# A lower bound that keeps the on-site repulsion, by freezing one spin at a time: 6 electrons in 5 orbitals of thiirene

Thiirene (C₂H₂S, SMILES C1=CS1, with its heavy atoms numbered from the left). Bond lengths in Å: C1–C2 1.28; C2–H5 1.06. We keep 6 electrons in 5 atom-centred combinations of RHF/cc-pVDZ orbitals, and freeze the other 24. They are 1 = sp(C2→H5), 2 = s(H5), 3 = p(C1), 4 = p(C2), 5 = p(S). Only the Coulomb integrals (pp|qq) and the larger exchange integrals (pq|pq) are kept, and the mean field of the others is included in h.

H = Σ h_pq E_pq + ½ Σ (pq|rs) (E_pq E_rs − δ_qr E_ps), where E_pq = a†_p↑ a_q↑ + a†_p↓ a_q↓. It is defined by these rounded integrals, in units of 10 millihartree, with h_pq = h_qp and (pq|rs) = (qp|rs) = (rs|pq). Any others are zero.
h11 = −249, h22 = −184, h33 = −181, h44 = −228, h55 = −176, h12 = −44, h34 = −16, h35 = −6, h45 = −6
(11|11) = 84, (11|22) = 52, (11|33) = 31, (11|44) = 62, (11|55) = 23, (22|22) = 81, (22|33) = 22, (22|44) = 38, (22|55) = 18, (33|33) = 62, (33|44) = 35, (33|55) = 25, (44|44) = 62, (44|55) = 25, (55|55) = 47
(14|14) = 8

Proved bounds are rounded outwards, gaps and percentages come from the printed bounds, and a number after “at most” is rounded up. Means, estimates and other approximate numbers below are rounded one at a time, so a list of them can miss its exact total in the last digit, and one that shows as zero may just be small.

The aim is to bound the lowest energy E of 6 electrons from below, by an argument whose matrices have only one row for each orbital. Write n1 = E_11, T12 = E_12 + E_21 and so on, and |A|² = A†A.

## A trial state

For an upper bound use a Gutzwiller state ψ. Start from the determinant with these molecular orbitals, given as unnormalized combinations of orbitals 1 to 5:
two electrons in each of (5, 4, 0, 0, 0), (0, 0, 13, 20, 0) and (0, 0, 0, 0, 1)
Expand it in occupations of the original orbitals, and multiply each term by g_p for every doubly occupied p, with g = (0.85, 0.85, 1, 0.45, 1).
Summing exactly over its 16 determinants gives, for the occupations and the main hops,
⟨n1⟩ ≈ 1.19, ⟨n2⟩ ≈ 0.81, ⟨n3⟩ ≈ 0.98, ⟨n4⟩ ≈ 1.02, ⟨n5⟩ ≈ 2.00, ⟨T12⟩ ≈ 1.94, ⟨T14⟩ ≈ 0.00, ⟨T34⟩ ≈ 1.85, ⟨T35⟩ ≈ 0.00, ⟨T45⟩ ≈ 0.00
The one-electron part of H has the mean −1321.9832 and the repulsion 495.3032, both rounded up, so E ≤ −826.68.

## Dropping the fluctuations

Measure the charges from round values near their means, δn = n − (1.2, 0.8, 1, 1, 2), and let W = ½ Σ (pp|qq) δn_p δn_q, summed over all p and q. Each exchange integral contributes ½ (pq|pq)(T_pq² − n_p − n_q) to H. Centre its square in the same way, and let
X = 4 T14²
Then
H − W − X = −670.92 − 13.6 n1 − 1.3 n2 − 10.2 n3 − 11.2 n4 − 13.5 n5 − 44 T12 − 16 T34 − 6 T35 − 6 T45
Call the matrix of this one-electron operator F. Its eigenvalues, rounded down and checked exactly, are −51.88, −30.86, −9.36, 5.3 and 36.97. The Coulomb matrix (pp|qq) is positive definite, so dropping W and X and filling the lowest levels gives Onsager's bound, E ≥ −670.92 − 2·51.88 − 2·30.86 − 2·9.36 = −855.12.

That is about 28.44 below the upper bound, and ⟨W⟩ in ψ accounts for 20.86 of it, because hopping keeps the charges fluctuating:
⟨δn1²⟩ ≈ 0.41, ⟨δn2²⟩ ≈ 0.41, ⟨δn3²⟩ ≈ 0.31, ⟨δn4²⟩ ≈ 0.31, ⟨δn5²⟩ ≈ 0.00

## How much on-site repulsion can be kept

The next argument can handle on-site terms ½ u_p δn_p², so take as much of them out of W as leaves the rest a sum of squares. Then Σ u_p c_p² can't exceed Σ (pp|qq) c_p c_q for any charges c that add up to zero. The tightest limits from moving one charge between two orbitals, along with the tightest for each orbital, are
u1 + u2 ≤ 61, u1 + u4 ≤ 22, u3 + u4 ≤ 54, u3 + u5 ≤ 59, u4 + u5 ≤ 59
W is smallest on a pattern of charges near c = (−4, 1, −1, 5, −1), which gives the limit 16 u1 + u2 + u3 + 25 u4 + u5 ≤ 370.
Each unit of u_p gains about ½ ⟨δn_p²⟩, and the estimates here use unrounded values. Equal values can go up to about 8.2, for an estimated gain of 5.9. By this estimate, it is better to spend where the fluctuation is largest for its coefficient in these limits. Within the limits from every possible c, we maximize a weighted sum of the √(u_p + ū), where ū is the limit for equal values. We try weighting by the fluctuations, and then by how fast each u_p raises the next argument's bound, and keep the u with the higher bound. Tuning numerically gives
u = (6, 41, 31, 3, 0), with an estimated gain of 14.9.
With these values, the rest of W is smallest on a pattern of charges near c = (3, −2, 2, −3, 0), which gives the limit 9 u1 + 4 u2 + 4 u3 + 9 u4 ≤ 378.
The δn add up to zero, so eliminate δn5 from W′ = W − ½ Σ u_p δn_p² and complete the square in each of the others in turn. The weights are about 40, 4.2, 7.4 and 0.49, all positive, so W′ ≥ 0, and dropping it leaves a Hubbard model.

## Freezing one spin at a time

Let z_p = n_p − 1 and s_pσ = 2 a†_pσ a_pσ − 1, which is ±1. Then ½ u_p z_p² = Δ_p (1 + s_p↑ s_p↓), with Δ = u/4. Following Langer and Mattis, give half of this interaction to each spin. The up electrons then move in a potential ±Δ_p that the down electrons set:
K↑ = Σ M_pq (a†_p↑ a_q↑ − ½ δ_pq), with M_pq = f_pq + δ_pq Δ_p s_p↓,
and likewise for K↓. Off the diagonal, f = F. On it, f_pp = F_pp − u_p z̄_p − μ − v_p, where z̄ = z − δn is roughly the mean of z, and μ is a chemical potential, which is tuned, and usually puts zero between the filled and empty eigenvalues of f, or near a half-filled one. The terms v_p z_p are held back to cancel ones that the squares will produce, so v is adjusted to match those, both before and after the squares are rounded. Take
Δ = (1.5, 10.25, 7.75, 0.75, 0)
z̄ = (0.2, −0.2, 0, 0, 1)
μ = −5
v = (−0.3, 2.2, 0, 0, 0)
Then f has the diagonal (−9.5, 9.7, −5.2, −6.2, −8.5). The constant gains tr F + Σ Δ + ½ Σ u z̄² + μ Σ z, and becomes −670.92 − 49.8 + 20.25 + 0.94 − 5 = −704.53. So
H ≥ K↑ + K↓ − 704.53 − 0.3 z1 + 2.2 z2

For two vectors χ and φ, let C = Σ χ_p a_p↑ and B = Σ (Mφ)_p a_p↑. The s_p↓ commute with every a_q↑, so B†B + BB† is just |Mφ|², and the terms with six fermion operators cancel between these two squares:
|wC + B|² + |wC† − B†|² = w² |χ|² + |Mφ|² + w ([C†, B] + [B†, C])
If the χ and φ run over dual bases, the commutators add up to 4K↑. Since s² = 1, |Mφ|² = φ·Qφ + 2 Σ Δ_p φ_p (fφ)_p s_p↓, where Q = f² + Δ². So, dividing by 4w and adding the two spins,
K↑ + K↓ ≥ −Σ (w |χ|² + φ·Qφ/w)/2 − Σ r_p z_p, with r_p = Δ_p Σ φ_p (fφ)_p/w,
where the unlabelled sums run over the basis, and each member has its own w > 0. Call the first sum the cost. The lower triangle of Q, rounded, is
1: 2029
2: −9, 2135
3: 0, 0, 379
4: 0, 0, 218, 331
5: 0, 0, 178, 184, 144

## Choosing the basis

The simplest choice makes χ = φ each orbital in turn, with w = √Q_pp. The cost is then about 45.0 + 46.2 + 19.5 + 18.2 + 12.0 = 140.9, which would give about −845.4 if the terms in z still cancelled. That wastes the off-diagonal part of Q. Replacing the basis vector φ⁽ᵏ⁾ by φ⁽ᵏ⁾ − x φ⁽ʲ⁾, and χ⁽ʲ⁾ by χ⁽ʲ⁾ + x χ⁽ᵏ⁾, keeps the bases dual. To second order it is best at x = Q_jk/(w_j (w_j + w_k)), where it gains Q_jk²/(2 w_j w_k (w_j + w_k)). These are the pairs with a Q_jk that is not rounded to zero, or the twelve largest if there are more, worked out from the unrounded Q.

| j, k | x | estimated gain |
| --- | --- | --- |
| 1, 2 | 0.00 | 0.00 |
| 3, 4 | 0.30 | 1.79 |
| 3, 5 | 0.29 | 2.16 |
| 4, 5 | 0.34 | 2.57 |

No basis can bring the cost below the trace of √Q, which is about 134.1. That is reached when Σ w χχᵀ = √Q, so take the χ from completing squares in √Q, which to first order gives the x above. We choose the basis before the last adjustment of v, and so with a Q slightly different from the one shown. The dual vectors φ form a triangular matrix. Round it to one decimal, move entries below its diagonal by 0.1 where that lowers the cost, and drop those that gain almost nothing. The χ are then the exact duals of the φ, and are shown rounded. Each w is near √(φ·Qφ/|χ|²), and each cost (w |χ|² + φ·Qφ/w)/2 is rounded up.

| φ | χ | φ·Qφ | w | cost |
| --- | --- | --- | --- | --- |
| (1, 0, 0, 0, 0) | (1, 0, 0, 0, 0) | 2028.5 | 45 | 45.04 |
| (0, 1, 0, 0, 0) | (0, 1, 0, 0, 0) | 2135 | 46 | 46.21 |
| (0, 0, 1, 0, 0) | (0, 0, 1, 0.3, 0.29) | 379 | 18 | 21.1 |
| (0, 0, −0.3, 1, 0) | (0, 0, 0, 1, 0.3) | 234 | 15 | 15.98 |
| (0, 0, −0.2, −0.3, 1) | (0, 0, 0, 0, 1) | 33.6 | 5.8 | 5.8 |

They give r ≈ (−0.317, 2.161, 0.042, −0.034, 0.000). Since |z_p| ≤ 1, what is left of Σ (v_p − r_p) z_p is at least −0.14. Hence
E ≥ −704.53 − 45.04 − 46.21 − 21.1 − 15.98 − 5.8 − 0.14 = −838.8
which closes 57% of the gap between Onsager's bound and the upper bound.

## Where the slack is

The lower bound is at most 12.12 below the upper bound. Evaluating each nonnegative part in ψ shows where that slack lies.

| part | slack |
| --- | --- |
| W′, the repulsion that was dropped | 5.97 |
| X, the exchange squares | 3.99 |
| the squares of the first row | 0.35 |
| the squares of the second row | 0.14 |
| the squares of the third row | 0.16 |
| the squares of the fourth row | 1.07 |
| the squares of the fifth row | 0.30 |
| rounding, and the leftover terms in z | 0.15 |
| rounding of the total and of the rows above | −0.01 |

## Result

So −838.80 ≤ E ≤ −826.68 is proved for this Hamiltonian. The window is 12.12 wide (about 121 millihartree). Diagonalizing in floating point gives E ≈ −827.07, which isn't part of the proof.

# The same method for 6 electrons in 5 orbitals of thiirene with its C2–H5 bond stretched to 1.25 Å

Thiirene (C₂H₂S, SMILES C1=CS1, with its heavy atoms numbered from the left), with its C2–H5 bond stretched from 1.06 to 1.25 Å. Bond lengths in Å: C1–C2 1.28. We keep 6 electrons in 5 atom-centred combinations of RHF/cc-pVDZ orbitals, and freeze the other 24. They are 1 = sp(C2→H5), 2 = s(H5), 3 = p(C1), 4 = p(C2), 5 = p(S). Only the Coulomb integrals (pp|qq) and the larger exchange integrals (pq|pq) are kept, and the mean field of the others is included in h.

H = Σ h_pq E_pq + ½ Σ (pq|rs) (E_pq E_rs − δ_qr E_ps), where E_pq = a†_p↑ a_q↑ + a†_p↓ a_q↓. It is defined by these rounded integrals, in units of 10 millihartree, with h_pq = h_qp and (pq|rs) = (qp|rs) = (rs|pq). Any others are zero.
h11 = −243, h22 = −180, h33 = −180, h44 = −223, h55 = −175, h12 = −33, h34 = −16, h35 = −6, h45 = −6
(11|11) = 80, (11|22) = 47, (11|33) = 30, (11|44) = 61, (11|55) = 23, (22|22) = 76, (22|33) = 20, (22|44) = 35, (22|55) = 18, (33|33) = 62, (33|44) = 35, (33|55) = 25, (44|44) = 62, (44|55) = 25, (55|55) = 47
(14|14) = 7

The aim is to bound the lowest energy E of 6 electrons from below, by an argument whose matrices have only one row for each orbital.

## A trial state

For an upper bound use a Gutzwiller state ψ. Start from the determinant with these molecular orbitals, given as unnormalized combinations of orbitals 1 to 5:
two electrons in each of (5, 4, 0, 0, 0), (0, 0, 5, 3, 0) and (0, 0, 0, 0, 1)
Expand it in occupations of the original orbitals, and multiply each term by g_p for every doubly occupied p, with g = (0.8, 0.8, 0.4, 1, 1).
Summing exactly over its 16 determinants gives, for the occupations and the main hops,
⟨n1⟩ ≈ 1.17, ⟨n2⟩ ≈ 0.83, ⟨n3⟩ ≈ 1.03, ⟨n4⟩ ≈ 0.97, ⟨n5⟩ ≈ 2.00, ⟨T12⟩ ≈ 1.92, ⟨T14⟩ ≈ 0.00, ⟨T34⟩ ≈ 1.81, ⟨T35⟩ ≈ 0.00, ⟨T45⟩ ≈ 0.00
The one-electron part of H has the mean −1278.012 and the repulsion 480.422, both rounded up, so E ≤ −797.59.

## Dropping the fluctuations

Measure the charges from round values near their means, δn = n − (1.2, 0.8, 1, 1, 2), and let W = ½ Σ (pp|qq) δn_p δn_q, summed over all p and q. Each exchange integral contributes ½ (pq|pq)(T_pq² − n_p − n_q) to H. Centre its square in the same way, and let
X = 3.5 T14²
Then
H − W − X = −655.24 − 15.9 n1 − 9.8 n2 − 12 n3 − 9.3 n4 − 12.5 n5 − 33 T12 − 16 T34 − 6 T35 − 6 T45
Its eigenvalues, rounded down and checked exactly, are −46, −30.67, −8.56, 5.41 and 20.29. The Coulomb matrix (pp|qq) is positive definite, so dropping W and X and filling the lowest levels gives Onsager's bound, E ≥ −655.24 − 2·46 − 2·30.67 − 2·8.56 = −825.7.

That is about 28.11 below the upper bound, and ⟨W⟩ in ψ accounts for 19.67 of it, because hopping keeps the charges fluctuating:
⟨δn1²⟩ ≈ 0.38, ⟨δn2²⟩ ≈ 0.38, ⟨δn3²⟩ ≈ 0.29, ⟨δn4²⟩ ≈ 0.29, ⟨δn5²⟩ ≈ 0.00

## How much on-site repulsion can be kept

The next argument can handle on-site terms ½ u_p δn_p², so take as much of them out of W as leaves the rest a sum of squares. Then Σ u_p c_p² can't exceed Σ (pp|qq) c_p c_q for any charges c that add up to zero. The tightest limits from moving one charge between two orbitals, along with the tightest for each orbital, are
u1 + u2 ≤ 62, u1 + u4 ≤ 20, u3 + u4 ≤ 54, u3 + u5 ≤ 59, u4 + u5 ≤ 59
W is smallest on a pattern of charges near c = (−5, 1, −1, 6, −1), which gives the limit 25 u1 + u2 + u3 + 36 u4 + u5 ≤ 491.
Equal values can go up to about 7.6, for an estimated gain of 5.1. Tuning numerically gives
u = (5, 42, 31, 2, 0), with an estimated gain of 13.8.
With these values, the rest of W is smallest on a pattern of charges near c = (3, −2, 2, −3, 0), which gives the limit 9 u1 + 4 u2 + 4 u3 + 9 u4 ≤ 368.
The δn add up to zero, so eliminate δn5 from W′ = W − ½ Σ u_p δn_p² and complete the square in each of the others in turn. The weights are about 38, 4.0, 7.6 and 0.72, all positive, so W′ ≥ 0, and dropping it leaves a Hubbard model.

## Freezing one spin at a time

Take
Δ = (1.25, 10.5, 7.75, 0.5, 0)
z̄ = (0.2, −0.2, 0, 0, 1)
μ = −4
v = (−0.2, 2.2, −0.7, 0, 0)
Then f has the diagonal (−12.7, 0.4, −7.3, −5.3, −8.5). The constant gains tr F + Σ Δ + ½ Σ u z̄² + μ Σ z, and becomes −655.24 − 59.5 + 20 + 0.94 − 4 = −697.8. So
H ≥ K↑ + K↓ − 697.8 − 0.2 z1 + 2.2 z2 − 0.7 z3

The lower triangle of Q, rounded, is
1: 1252
2: 406, 1199
3: 0, 0, 405
4: 0, 0, 238, 320
5: 0, 0, 191, 179, 144

## Choosing the basis

The simplest choice makes χ = φ each orbital in turn, with w = √Q_pp. The cost is then about 35.4 + 34.6 + 20.1 + 17.9 + 12.0 = 120.0, which would give about −817.8 if the terms in z still cancelled. That wastes the off-diagonal part of Q. These are the pairs with a Q_jk that is not rounded to zero, or the twelve largest if there are more, worked out from the unrounded Q.

| j, k | x | estimated gain |
| --- | --- | --- |
| 1, 2 | 0.16 | 0.96 |
| 3, 4 | 0.31 | 2.06 |
| 3, 5 | 0.29 | 2.34 |
| 4, 5 | 0.33 | 2.49 |

No basis can bring the cost below the trace of √Q, which is about 111.9. That is reached when Σ w χχᵀ = √Q, so take the χ from completing squares in √Q, which to first order gives the x above.

| φ | χ | φ·Qφ | w | cost |
| --- | --- | --- | --- | --- |
| (1, 0, 0, 0, 0) | (1, 0.2, 0, 0, 0) | 1252 | 35 | 36.09 |
| (−0.2, 1, 0, 0, 0) | (0, 1, 0, 0, 0) | 1087.1 | 33 | 32.98 |
| (0, 0, 1, 0, 0) | (0, 0, 1, 0.3, 0.29) | 405.4 | 19 | 21.83 |
| (0, 0, −0.3, 1, 0) | (0, 0, 0, 1, 0.3) | 214.3 | 14 | 15.29 |
| (0, 0, −0.2, −0.3, 1) | (0, 0, 0, 0, 1) | 34.2 | 5.8 | 5.85 |

They give r ≈ (−0.223, 2.227, −0.754, 0.013, 0.000). Since |z_p| ≤ 1, what is left of Σ (v_p − r_p) z_p is at least −0.12. Hence
E ≥ −697.8 − 36.09 − 32.98 − 21.83 − 15.29 − 5.85 − 0.12 = −809.96
which closes 56% of the gap between Onsager's bound and the upper bound.

## Where the slack is

The lower bound is at most 12.37 below the upper bound.

| part | slack |
| --- | --- |
| W′, the repulsion that was dropped | 5.91 |
| X, the exchange squares | 3.52 |
| the squares of the first row | 0.60 |
| the squares of the second row | 0.24 |
| the squares of the third row | 0.29 |
| the squares of the fourth row | 1.31 |
| the squares of the fifth row | 0.35 |
| rounding, and the leftover terms in z | 0.16 |
| rounding of the total and of the rows above | −0.01 |

## Result

So −809.96 ≤ E ≤ −797.59 is proved for this Hamiltonian. The window is 12.37 wide (about 124 millihartree). Diagonalizing in floating point gives E ≈ −798.06, which isn't part of the proof.

# The same method for 6 electrons in 5 orbitals of thiirene with its C2–H5 bond stretched to 1.45 Å

Thiirene (C₂H₂S, SMILES C1=CS1, with its heavy atoms numbered from the left), with its C2–H5 bond stretched from 1.06 to 1.45 Å. Bond lengths in Å: C1–C2 1.28. We keep 6 electrons in 5 atom-centred combinations of RHF/cc-pVDZ orbitals, and freeze the other 24. They are 1 = sp(C2→H5), 2 = s(H5), 3 = p(C1), 4 = p(C2), 5 = p(S). Only the Coulomb integrals (pp|qq) and the larger exchange integrals (pq|pq) are kept, and the mean field of the others is included in h.

H = Σ h_pq E_pq + ½ Σ (pq|rs) (E_pq E_rs − δ_qr E_ps), where E_pq = a†_p↑ a_q↑ + a†_p↓ a_q↓. It is defined by these rounded integrals, in units of 10 millihartree, with h_pq = h_qp and (pq|rs) = (qp|rs) = (rs|pq). Any others are zero.
h11 = −237, h22 = −173, h33 = −179, h44 = −218, h55 = −175, h12 = −25, h34 = −16, h35 = −6, h45 = −6
(11|11) = 76, (11|22) = 42, (11|33) = 30, (11|44) = 59, (11|55) = 23, (22|22) = 71, (22|33) = 20, (22|44) = 32, (22|55) = 17, (33|33) = 62, (33|44) = 35, (33|55) = 25, (44|44) = 62, (44|55) = 25, (55|55) = 47
(14|14) = 7

The aim is to bound the lowest energy E of 6 electrons from below, by an argument whose matrices have only one row for each orbital.

## A trial state

For an upper bound use a Gutzwiller state ψ. Start from the determinant with these molecular orbitals, given as unnormalized combinations of orbitals 1 to 5:
two electrons in each of (5, 4, 0, 0, 0), (0, 0, 20, 13, 0) and (0, 0, 0, 0, 1)
Expand it in occupations of the original orbitals, and multiply each term by g_p for every doubly occupied p, with g = (0.75, 0.75, 0.45, 1, 1).
Summing exactly over its 16 determinants gives, for the occupations and the main hops,
⟨n1⟩ ≈ 1.16, ⟨n2⟩ ≈ 0.84, ⟨n3⟩ ≈ 1.02, ⟨n4⟩ ≈ 0.98, ⟨n5⟩ ≈ 2.00, ⟨T12⟩ ≈ 1.90, ⟨T14⟩ ≈ 0.00, ⟨T34⟩ ≈ 1.85, ⟨T35⟩ ≈ 0.00, ⟨T45⟩ ≈ 0.00
The one-electron part of H has the mean −1243.565 and the repulsion 468.854, both rounded up, so E ≤ −774.71.

## Dropping the fluctuations

Measure the charges from round values near their means, δn = n − (1.2, 0.8, 1, 1, 2), and let W = ½ Σ (pp|qq) δn_p δn_q, summed over all p and q. Each exchange integral contributes ½ (pq|pq)(T_pq² − n_p − n_q) to H. Centre its square in the same way, and let
X = 3.5 T14²
Then
H − W − X = −639.56 − 18.7 n1 − 15.3 n2 − 11 n3 − 9.1 n4 − 13.3 n5 − 25 T12 − 16 T34 − 6 T35 − 6 T45
Its eigenvalues, rounded down and checked exactly, are −42.06, −30.31, −9.08, 5.98 and 8.05. The Coulomb matrix (pp|qq) is positive definite, so dropping W and X and filling the lowest levels gives Onsager's bound, E ≥ −639.56 − 2·42.06 − 2·30.31 − 2·9.08 = −802.46.

That is about 27.75 below the upper bound, and ⟨W⟩ in ψ accounts for 19.69 of it, because hopping keeps the charges fluctuating:
⟨δn1²⟩ ≈ 0.36, ⟨δn2²⟩ ≈ 0.36, ⟨δn3²⟩ ≈ 0.31, ⟨δn4²⟩ ≈ 0.31, ⟨δn5²⟩ ≈ 0.00

## How much on-site repulsion can be kept

The next argument can handle on-site terms ½ u_p δn_p², so take as much of them out of W as leaves the rest a sum of squares. Then Σ u_p c_p² can't exceed Σ (pp|qq) c_p c_q for any charges c that add up to zero. The tightest limits from moving one charge between two orbitals, along with the tightest for each orbital, are
u1 + u2 ≤ 63, u1 + u4 ≤ 20, u3 + u4 ≤ 54, u3 + u5 ≤ 59, u4 + u5 ≤ 59
W is smallest on a pattern of charges near c = (−3, 0, −1, 4, 0), which gives the limit 9 u1 + u3 + 16 u4 ≤ 222.
Equal values can go up to about 8.0, for an estimated gain of 5.4. Tuning numerically gives
u = (5, 41, 30, 3, 0), with an estimated gain of 13.4.
With these values, the rest of W is smallest on a pattern of charges near c = (1, −1, 1, −1, 0), which gives the limit u1 + u2 + u3 + u4 ≤ 83.
The δn add up to zero, so eliminate δn5 from W′ = W − ½ Σ u_p δn_p² and complete the square in each of the others in turn. The weights are about 36, 4.8, 7.2 and 0.87, all positive, so W′ ≥ 0, and dropping it leaves a Hubbard model.

## Freezing one spin at a time

Take
Δ = (1.25, 10.25, 7.5, 0.75, 0)
z̄ = (0.2, −0.2, 0, 0, 1)
μ = −5
v = (−0.3, 1.7, −0.1, 0.1, 0)
Then f has the diagonal (−14.4, −3.8, −5.9, −4.2, −8.3). The constant gains tr F + Σ Δ + ½ Σ u z̄² + μ Σ z, and becomes −639.56 − 67.4 + 19.75 + 0.92 − 5 = −691.29. So
H ≥ K↑ + K↓ − 691.29 − 0.3 z1 + 1.7 z2 − 0.1 z3 + 0.1 z4

The lower triangle of Q, rounded, is
1: 834
2: 455, 745
3: 0, 0, 383
4: 0, 0, 198, 310
5: 0, 0, 181, 171, 141

## Choosing the basis

The simplest choice makes χ = φ each orbital in turn, with w = √Q_pp. The cost is then about 28.9 + 27.3 + 19.6 + 17.6 + 11.9 = 105.3, which would give about −796.6 if the terms in z still cancelled. That wastes the off-diagonal part of Q. These are the pairs with a Q_jk that is not rounded to zero, or the twelve largest if there are more, worked out from the unrounded Q.

| j, k | x | estimated gain |
| --- | --- | --- |
| 1, 2 | 0.28 | 2.34 |
| 3, 4 | 0.27 | 1.52 |
| 3, 5 | 0.29 | 2.25 |
| 4, 5 | 0.33 | 2.37 |

No basis can bring the cost below the trace of √Q, which is about 96.1. That is reached when Σ w χχᵀ = √Q, so take the χ from completing squares in √Q, which to first order gives the x above.

| φ | χ | φ·Qφ | w | cost |
| --- | --- | --- | --- | --- |
| (1, 0, 0, 0, 0) | (1, 0.3, 0, 0, 0) | 834 | 28 | 30.16 |
| (−0.3, 1, 0, 0, 0) | (0, 1, 0, 0, 0) | 546.6 | 23 | 23.39 |
| (0, 0, 1, 0, 0) | (0, 0, 1, 0.3, 0.29) | 383 | 18 | 21.21 |
| (0, 0, −0.3, 1, 0) | (0, 0, 0, 1, 0.3) | 226 | 14 | 15.71 |
| (0, 0, −0.2, −0.3, 1) | (0, 0, 0, 0, 1) | 32.8 | 5.7 | 5.73 |

They give r ≈ (−0.306, 1.649, −0.166, 0.093, 0.000). Since |z_p| ≤ 1, what is left of Σ (v_p − r_p) z_p is at least −0.13. Hence
E ≥ −691.29 − 30.16 − 23.39 − 21.21 − 15.71 − 5.73 − 0.13 = −787.62
which closes 53% of the gap between Onsager's bound and the upper bound.

## Where the slack is

The lower bound is at most 12.91 below the upper bound.

| part | slack |
| --- | --- |
| W′, the repulsion that was dropped | 6.32 |
| X, the exchange squares | 3.51 |
| the squares of the first row | 0.89 |
| the squares of the second row | 0.46 |
| the squares of the third row | 0.18 |
| the squares of the fourth row | 0.96 |
| the squares of the fifth row | 0.42 |
| rounding, and the leftover terms in z | 0.15 |
| rounding of the total and of the rows above | 0.02 |

## Result

So −787.62 ≤ E ≤ −774.71 is proved for this Hamiltonian. The window is 12.91 wide (about 129 millihartree). Diagonalizing in floating point gives E ≈ −775.25, which isn't part of the proof.